LiB⁷⁺ at a bond length of 0.2: bounding the mean distance from the nucleus of charge 3 from both sides by a moment bootstrap

An electron moves around two fixed nuclei on the z axis: A, of charge 5, at z = −0.1, and B, of charge 3, at z = 0.1. The boron nucleus is A, not B. The electron's distances are a from A and b from B. E is the ground-state energy. In atomic units, without the constant Coulomb energy between A and B,
  H = −∇²/2 + V, with V = −5/a − 3/b.
Take it as known from a trial state that E ≤ −25.3246. The trial state's other means are not bounds, however. The task is to bound the mean distance from the nucleus of charge 3 in the exact state, without a basis set.

The configurations are |a − b| ≤ 0.2 ≤ a + b. Let c = (a² + b² − 0.04)/(2ab), the cosine of the angle between the directions to A and B. The lowest state is unique and has no nodes, so it is a function of a and b. With Δ = ∇²,
  |∇a|² = 1, |∇b|² = 1, ∇a·∇b = c, Δa = 2/a, Δb = 2/b.
The quantity to bound is the mean of O = b. In the trial state, which comes from a large variational calculation, this mean is about 0.271 (computed).

Let ψ be the lowest state, ⟨X⟩ the mean of X with weight |ψ|², and g = ∇ ln ψ. For any function f, ⟨f(H − E)⟩ = 0, which after integrating by parts reads
  ⟨f|g|²/2 + f(V − E) − Δf/4⟩ = 0.
For any vector field Y, integrating by parts gives
  ⟨Y·g + div Y/2⟩ = 0,
where div(h∇v) = ∇h·∇v + hΔv. Here Y and ∇f must stay bounded near the charges, have no jumps, and grow at most like a power, so that no boundary term is left. The bootstrap keeps a few of these identities, forgets that they come from a wave function, and allows any probability distribution of the configuration and of g that satisfies them. The bound is the most extreme mean of any allowed distribution. An identity that this distribution already satisfies can't improve it alone. One that it violates may not either, if other distributions tie with it. To prove a bound, add the identities with multipliers, so that f and Y become sums. Completing the square in g gives
  ⟨f(V − E) − Δf/4 + div Y/2 − |Y|²/(2f)⟩ ≤ 0, provided that f ≥ 0.
As f ≥ 0, this stays true with E raised to −25.3246. Call the function in these brackets U. Then if O + U ≥ C everywhere, ⟨O⟩ ≥ C, and if O − U ≤ C everywhere, ⟨O⟩ ≤ C. “Proved” means that this was verified rigorously for all configurations by Bernstein subdivision. Proved bounds are rounded outwards. Limits are for ε → 0⁺, and a vanishing probability can still add to a mean that is large there. The distributions are rounded, so they meet even the kept identities only to within about 3% of their terms.

Each round scans a list of 27 simple identities (28 for the upper bound) for single additions, taking each f with its matching Y. It also looks for groups, by adding all the identities up to some degree and, if they gain, dropping the least useful in turn. It sets aside additions that gain too little, are numerically doubtful, or would bring more than 6 new identities or 14 in all. Of the rest it keeps the one with the largest estimate of ln(old gap/new gap)/(n + 1), even if another has a better bound. Here n is the number of identities added, and the gap is to the trial state's mean of O. Any other additions shown are picked afterwards, and only if their bounds are worse and don't nearly tie. The tests on the distributions also come afterwards, and play no part in the choice.

First the lower bound. Start with (1), (2) and (3):
  (1) f = 1: ⟨|g|²⟩/2 − 5⟨1/a⟩ − 3⟨1/b⟩ − E = 0.
  (2) Y = ∇a: ⟨∇a·g⟩ + ⟨1/a⟩ = 0.
  (3) Y = ∇b: ⟨∇b·g⟩ + ⟨1/b⟩ = 0.
With f = 0.0014 and Y = 0.007∇a + 0.01∇b, ⟨O⟩ ≥ 0.084 is proved.
The allowed distribution with the smallest ⟨O⟩ is about this one (computed), which no wave function has:
  probability 1 at a = 0.286, b = 0.086 (on the axis, on the side of B), with g = −5∇a − 7.14∇b
  probability 8.2ε at a = ε, b = 0.2 + ε (at A), with g = −5∇a − 7.14∇b

Round 1. Some of the candidate identities, tested on this distribution with E = −25.3246:
  (4) f = a: ⟨a|g|²⟩/2 − ⟨1/a⟩/2 − 5 − 3⟨a/b⟩ − E⟨a⟩ = 0.
    Here the left side is 21.1 − 5.8 − 5.0 − 10.0 + 7.2 ≈ 7.5.
  (5) Y = a∇a: ⟨a∇a·g⟩ + 3/2 = 0.
    Here the left side is −3.47 + 1.50 ≈ −1.97.
  (6) Y = a∇b: ⟨a∇b·g⟩ + ⟨a/b⟩ + ⟨c⟩/2 = 0.
    Here the left side is −3.47 + 3.33 + 0.50 ≈ 0.36.
  (7) Y = b∇a: ⟨b∇a·g⟩ + ⟨b/a⟩ + ⟨c⟩/2 = 0.
    Here the left side is −1.04 + 1.94 + 0.50 ≈ 1.40.
  (8) f = b: ⟨b|g|²⟩/2 − ⟨1/b⟩/2 − 3 − 5⟨b/a⟩ − E⟨b⟩ = 0.
    Here the left side is 6.34 − 5.81 − 3.00 − 9.70 + 2.18 ≈ −9.99.
  (9) Y = b∇b: ⟨b∇b·g⟩ + 3/2 = 0.
    Here the left side is −1.04 + 1.50 ≈ 0.46.
  (10) f = b²: ⟨b²|g|²⟩/2 − 3/2 − 5⟨b²/a⟩ − 3⟨b⟩ − E⟨b²⟩ = 0.
    Here the left side is 0.55 − 1.50 − 1.77 − 0.26 + 0.19 ≈ −2.79.
  (11) Y = b²∇a: ⟨b²∇a·g⟩ + ⟨b²/a⟩ + ⟨bc⟩ = 0.
    Here the left side is −0.090 + 0.354 + 0.086 ≈ 0.350.
  (12) Y = b²∇b: ⟨b²∇b·g⟩ + 2⟨b⟩ = 0.
    Here the left side is −0.090 + 0.172 ≈ 0.082.
Adding identities to those kept so far would give (computed):
  (4), (5) and (6): ⟨O⟩ ≥ 0.215
  (7), (8) and (9): ⟨O⟩ ≥ 0.156
  (4), (6) and (7): ⟨O⟩ ≥ 0.217
  (10), (11) and (12): ⟨O⟩ ≥ 0.128
Keep (4), (6) and (7). Leaving one of them out would give, for example (computed):
  (4) and (7) alone: ⟨O⟩ ≥ 0.196
  (4) and (6) alone: ⟨O⟩ ≥ 0.184
With f = 0.016 + 0.024a and Y = (0.074 + 0.117b)∇a + (0.04 + 0.16a)∇b, ⟨O⟩ ≥ 0.215 is proved.
The allowed distribution with the smallest ⟨O⟩ is about this one (computed), which no wave function has:
  probability 0.37 at a = 0.33, b = 0.13 (on the axis, on the side of B), with g = −3.73∇a − 3.88∇b
  probability 0.32 at a = 0.127, b = 0.327 (on the axis, on the side of A), with g = −5.89∇a − 3.17∇b
  probability 0.31 at a = 0.096, b = 0.141 (on the side of A), with g = −4.94∇a − 3.02∇b
  probability 0.021ε at a = 1/ε + 0.2, b = 1/ε (far away, on the axis, on the side of B), with g = −4.88∇a − 6.67∇b

Round 2. Some of the candidate identities, tested on this distribution with E = −25.3246:
  (13) f = a²: ⟨a²|g|²⟩/2 − 3/2 − 3⟨a²/b⟩ − 5⟨a⟩ − E⟨a²⟩ = 0.
    Here the left side tends to +∞.
  (14) Y = a²∇a: ⟨a²∇a·g⟩ + 2⟨a⟩ = 0.
    Here the left side tends to −∞.
  (15) Y = a²∇b: ⟨a²∇b·g⟩ + ⟨a²/b⟩ + ⟨ac⟩ = 0.
    Here the left side tends to −∞.
  (10) as above.
    Here the left side tends to +∞.
  (11) as above.
    Here the left side tends to −∞.
  (12) as above.
    Here the left side tends to −∞.
  (16) f = b³: ⟨b³|g|²⟩/2 − 3⟨b⟩ − 5⟨b³/a⟩ − 3⟨b²⟩ − E⟨b³⟩ = 0.
    Here the left side tends to +∞.
  (17) Y = b³∇a: ⟨b³∇a·g⟩ + ⟨b³/a⟩ + 3⟨b²c⟩/2 = 0.
    Here the left side tends to −∞.
  (18) Y = b³∇b: ⟨b³∇b·g⟩ + 5⟨b²⟩/2 = 0.
    Here the left side tends to −∞.
  (5) as above.
    Here the left side is −1.65 + 1.50 ≈ −0.15.
  (8) as above.
    Here the left side is 7.56 − 3.01 − 3.00 − 7.13 + 5.51 ≈ −0.07.
  (9) as above.
    Here the left side is −1.60 + 1.50 ≈ −0.10.
Adding identities to those kept so far would give (computed):
  (13), (14) and (15): ⟨O⟩ ≥ 0.240
  (10), (11) and (12): ⟨O⟩ ≥ 0.226
  (16), (17) and (18): ⟨O⟩ ≥ 0.228
  (5): ⟨O⟩ ≥ 0.222
  (8) and (9): ⟨O⟩ ≥ 0.219
Keep (13), (14) and (15). Leaving one of them out would give, for example (computed):
  (13) and (15) alone: ⟨O⟩ ≥ 0.232
  (13) and (14) alone: ⟨O⟩ ≥ 0.220
With f = 0.0332 + 0.02a + 0.009a² and Y = (0.163 + 0.08b − 0.26a²)∇a + (0.054 + 0.27a + 0.2a²)∇b, ⟨O⟩ ≥ 0.238 is proved.
The allowed distribution with the smallest ⟨O⟩ is about this one (computed), which no wave function has:
  probability 0.33 at a = 0.35, b = 0.22 (on the side of B), with g = −3.6∇a − 4.19∇b
  probability 0.31 at a = 0.153, b = 0.097 (on the side of B), with g = −4.52∇a − 2.74∇b
  probability 0.21 at a = 0.072, b = 0.272 (on the axis, on the side of A), with g = −5.29∇a − 2.15∇b
  probability 0.15 at a = 0.33, b = 0.53 (on the axis, on the side of A), with g = −4.34∇a − 4.04∇b

Round 3. Some of the candidate identities, tested on this distribution with E = −25.3246:
  (8) as above.
    Here the left side is 6.74 − 2.88 − 3.00 − 7.19 + 6.06 ≈ −0.27.
  (9) as above.
    Here the left side is −1.67 + 1.50 ≈ −0.17.
  (19) Y = ab∇b: ⟨ab∇b·g⟩ + 3⟨a⟩/2 + ⟨bc⟩/2 = 0.
    Here the left side is −0.442 + 0.341 + 0.096 ≈ −0.005.
  (5) as above.
    Here the left side is −1.54 + 1.50 ≈ −0.04.
  (12) as above.
    Here the left side is −0.589 + 0.479 ≈ −0.110.
  (11) as above.
    Here the left side is −0.594 + 0.408 + 0.191 ≈ 0.005.
Adding identities to those kept so far would give (computed):
  (19): no gain (meaning under about 1% of what is left to gain)
  (5): ⟨O⟩ ≥ 0.244
  (12): ⟨O⟩ ≥ 0.246
  (11): no gain
  (5), (8) and (9): ⟨O⟩ ≥ 0.253
Keep (5), (8) and (9). Leaving one of them out would give, for example (computed):
  (8) and (9) alone: ⟨O⟩ ≥ 0.251
  (5) and (8) alone: ⟨O⟩ ≥ 0.246
With f = 0.0544 − 0.021a − 0.03b + 0.02a² and Y = (0.2423 − 0.25a − 0.024b − 0.1a²)∇a + (0.08 + 0.28a − 0.09b + 0.06a²)∇b, ⟨O⟩ ≥ 0.2526 is proved.
The allowed distribution with the smallest ⟨O⟩ is about this one (computed), which no wave function has:
  probability 0.403 at a = 0.1, b = 0.215 (on the side of A), with g = −4.59∇a − 1.94∇b
  probability 0.3 at a = 0.36, b = 0.3 (on the side of B), with g = −3.27∇a − 4∇b
  probability 0.2 at a = 0.23, b = 0.09 (on the side of B), with g = −3.7∇a − 2.91∇b
  probability 0.097 at a = 0.41, b = 0.61 (on the axis, on the side of A), with g = −3.51∇a − 4.86∇b

Round 4. Some of the candidate identities, tested on this distribution with E = −25.3246:
  (12) as above.
    Here the left side is −0.560 + 0.508 ≈ −0.052.
  (20) Y = ab∇a: ⟨ab∇a·g⟩ + 3⟨b⟩/2 + ⟨ac⟩/2 = 0.
    Here the left side is −0.484 + 0.381 + 0.084 ≈ −0.019.
  (19) as above.
    Here the left side is −0.472 + 0.351 + 0.088 ≈ −0.033.
Adding identities to those kept so far would give (computed):
  (12): ⟨O⟩ ≥ 0.2553
  (20): ⟨O⟩ ≥ 0.2564
  (19): ⟨O⟩ ≥ 0.2591
Keep (19). With f = 0.06198 − 0.018a − 0.05b + 0.03a² and Y = (0.2494 − 0.2a + 0.009b − 0.07a²)∇a + (0.1024 + 0.2a − 0.13b + 0.3a² − 0.3ab)∇b, ⟨O⟩ ≥ 0.2586 is proved.

Now the upper bound. Start with (1), (2) and (3).
No bound is found with these alone, so the search first adds (10), (11) and (12).
With f = 0.00466 + 0.1482b² and Y = (0.0238 + 0.74b²)∇a + (0.014 + 0.3b²)∇b, ⟨O⟩ ≤ 0.2811 is proved.
The allowed distribution with the largest ⟨O⟩ is about this one (computed), which no wave function has:
  probability 0.786 at a = 0.137, b = 0.22 (on the side of A), with g = −5.04∇a − 2.41∇b
  probability 0.16 at a = 0.31, b = 0.51 (on the axis, on the side of A), with g = −5.01∇a − 2.13∇b
  probability 0.054 at a = 0.69, b = 0.49 (on the axis, on the side of B), with g = −5.01∇a − 2.14∇b
  probability 1.2ε at a = 0.2 + ε, b = ε (at B), with g = −5.11∇a − 3∇b

Round 1. Some of the candidate identities, tested on this distribution with E = −25.3246:
  (8) as above.
    Here the left side is 6.40 − 2.60 − 3.00 − 7.82 + 7.12 ≈ 0.10.
  (7) as above.
    Here the left side is −1.83 + 1.56 + 0.28 ≈ 0.01.
  (9) as above.
    Here the left side is −1.58 + 1.50 ≈ −0.08.
  (4) as above.
    Here the left side is 4.49 − 3.17 − 5.00 − 2.71 + 4.93 ≈ −1.46.
  (5) as above.
    Here the left side is −1.28 + 1.50 ≈ 0.22.
  (6) as above.
    Here the left side is −1.12 + 0.90 + 0.28 ≈ 0.06.
Adding identities to those kept so far would give (computed):
  (7), (8) and (9): ⟨O⟩ ≤ 0.2764
  (4), (5), (7), (8) and (9): ⟨O⟩ ≤ 0.2745
  (7): ⟨O⟩ ≤ 0.2808
  (4), (5) and (6): ⟨O⟩ ≤ 0.2772
Keep (4), (5), (7), (8) and (9). Leaving one of them out would give, for example (computed):
  (4), (7), (8) and (9) alone: ⟨O⟩ ≤ 0.2764
  (5), (7), (8) and (9) alone: ⟨O⟩ ≤ 0.2764
With f = 0.01206 − 0.0085a + 0.036b + 0.0712b² and Y = (0.0443 − 0.06a + 0.25b + 0.3b²)∇a + (0.0493 − 0.04b + 0.16b²)∇b, ⟨O⟩ ≤ 0.2748 is proved.
The allowed distribution with the largest ⟨O⟩ is about this one (computed), which no wave function has:
  probability 0.632 at a = 0.165, b = 0.196 (on the side of A), with g = −4.64∇a − 2.33∇b
  probability 0.2 at a = 0.276, b = 0.476 (on the axis, on the side of A), with g = −5∇a − 1.55∇b
  probability 0.1 at a = 0.64, b = 0.44 (on the axis, on the side of B), with g = −4.8∇a − 1.73∇b
  probability 0.043 at a = 0.22, b = 0.04 (on the side of B), with g = −3.54∇a − 4.08∇b
  probability 0.025 at a = 0.5, b = 0.4 (on the side of B), with g = −4.83∇a − 1.75∇b
  probability 0.93ε at a = ε, b = 0.2 + ε (at A), with g = −4.81∇a − 2.16∇b

Round 2. Some of the candidate identities, tested on this distribution with E = −25.3246:
  (16) as above.
    Here the left side is 0.763 − 0.824 − 0.655 − 0.279 + 0.923 ≈ −0.072.
  (17) as above.
    Here the left side is −0.234 + 0.131 + 0.117 ≈ 0.014.
  (18) as above.
    Here the left side is −0.227 + 0.233 ≈ 0.006.
  (21) f = ab: ⟨ab|g|²⟩/2 − ⟨a/b⟩/2 − ⟨b/a⟩/2 − 3⟨a⟩ − 5⟨b⟩ − ⟨c⟩/2 − E⟨ab⟩ = 0.
    Here the left side is 1.64 − 0.53 − 0.69 − 0.74 − 1.37 − 0.30 + 2.03 ≈ 0.04.
  (20) as above.
    Here the left side is −0.504 + 0.412 + 0.089 ≈ −0.003.
  (19) as above.
    Here the left side is −0.475 + 0.368 + 0.099 ≈ −0.008.
Adding identities to those kept so far would give (computed):
  (16), (17) and (18): ⟨O⟩ ≤ 0.2729
  (19), (20) and (21): ⟨O⟩ ≤ 0.2743
  (19): ⟨O⟩ ≤ 0.2745
Keep (16), (17) and (18). Leaving one of them out would give, for example (computed):
  (16) and (18) alone: no gain
With f = 0.010798 − 0.0057a + 0.032b + 0.0226b² + 0.1026b³ and Y = (0.0382 − 0.04a + 0.27b − 0.17b² + 0.8b³)∇a + (0.0472 − 0.14b + 0.444b² − 0.07b³)∇b, ⟨O⟩ ≤ 0.273 is proved.

Together, 0.2586 ≤ ⟨O⟩ ≤ 0.273.